Testing second-order perturbation theory for a linear rotor in an axial field

A linear rotor has H = L² + V with V = −(1/2) cos θ + 6 cos³θ, in units of its rotational constant. E₀ is its lowest energy with L_z = 1. Let C be the energy through second order in P = V. First order is too high and the second-order term is negative, which suggests E₀ ≥ C. Prove or refute this.

Bounds are rounded outwards (lower ones down, upper ones up), and in the proof C is rounded towards E₀. Gaps and percentages come from the rounded numbers as printed.

Writing ψ = f(θ) sin θ e^(iϕ) turns H into −∇² + V on f, where ∇²f = f″ + 3f′ cot θ, with weight sin³θ, and V gains the constant 2. With c = cos θ ∈ [−1, 1] and the constant 2 included, V = 6c³ − c/2 + 2.

Without P = 6c³ − c/2 the state is φ = 1, at energy 2. Averaging over the normalized measure, ⟨cⁿ⁺²⟩/⟨cⁿ⟩ = (n + 1)/(n + 5) and odd moments vanish, so ⟨c²⟩ = 1/5, ⟨c⁴⟩ = 3/35 and ⟨c⁶⟩ = 1/21. Then the first order is ⟨6c³ − c/2⟩ = 0. The correction gφ solves −∇²g = c/2 − 6c³, and matching powers gives g = −c³/3 − 3c/8. The second order is
  ⟨gP⟩ = ⟨−2c⁶ − 25c⁴/12 + 3c²/16⟩ = −2/21 − 5/28 + 3/80 = −397/1680
so C = 2 − 397/1680 = 2963/1680 > 1.7636.

Take f = 1 − c/3 + c²/4 − c³/2, so that f′ = (3c²/2 − c/2 + 1/3) sin θ. Averaging over the normalized measure, ⟨cⁿ⁺²⟩/⟨cⁿ⟩ = (n + 1)/(n + 5) and odd moments vanish, so ⟨c²⟩ = 1/5, ⟨c⁴⟩ = 3/35, ⟨c⁶⟩ = 1/21 and ⟨c⁸⟩ = 1/33. Then
  norm = ⟨c⁶/4 − c⁵/4 + 19c⁴/48 − 7c³/6 + 11c²/18 − 2c/3 + 1⟩ = 1/84 + 19/560 + 11/90 + 1 = 841/720
  kinetic = ⟨−9c⁶/4 + 3c⁵/2 + c⁴ − 7c³/6 + 41c²/36 − c/3 + 1/9⟩ = −3/28 + 3/35 + 41/180 + 1/9 = 20/63
  potential = ⟨3c⁹/2 − 3c⁸/2 + 9c⁷/4 − 51c⁶/8 + 95c⁵/32 − 21c⁴/8 + 121c³/36 + 14c²/9 − 11c/6 + 2⟩ = −1/22 − 17/56 − 9/40 + 14/45 + 2 = 6019/3465
and E₀ ≤ (20/63 + 6019/3465)/(841/720) = 16272/9251 < 1.7590. That is less than C, so the claim is false.

A valid lower bound. For real W(θ), integrating ‖f′ + Wf‖² by parts gives H = A†A + U, with A = d/dθ + W and U = V + div W − W², where div W = W′ + 3W cot θ. As A†A ≥ 0, E₀ ≥ inf U, and a number lies under U if the difference can be written with no negative term. With W = (bc² + a) sin θ, U = b²c⁶ + (2ab − b²)c⁴ + (6b + 6)c³ + (a² − 2ab)c² + (4a − 2b − 1/2)c + 2 − a², and inf U is largest near a = −0.383 and b = −0.973. For W = (−c² − 3/8) sin θ,
  div W = c/2 − 6c³ and W² = −c⁶ + c⁴/4 + 39c²/64 + 9/64
  U = c⁶ − c⁴/4 − 39c²/64 + 119/64
  U − 8/5 = c⁶ − c⁴/4 − 39c²/64 + 83/320 = c²(c² − 1/2)² + (3/4)(c² − 55/96)² + 811/61440 ≥ 0
so E₀ ≥ 8/5 = 1.6.

So 1.6000 ≤ E₀ ≤ 1.7590, a gap of 2.2% of the height above the bottom of the well (7.25). Numerically (uncertified) E₀ ≈ 1.75481. On the same scale the lower bound misses it by 2.1%, and the upper by 0.058%. C ≈ 1.76369 lies above the numerical E₀ by 0.12% of that scale.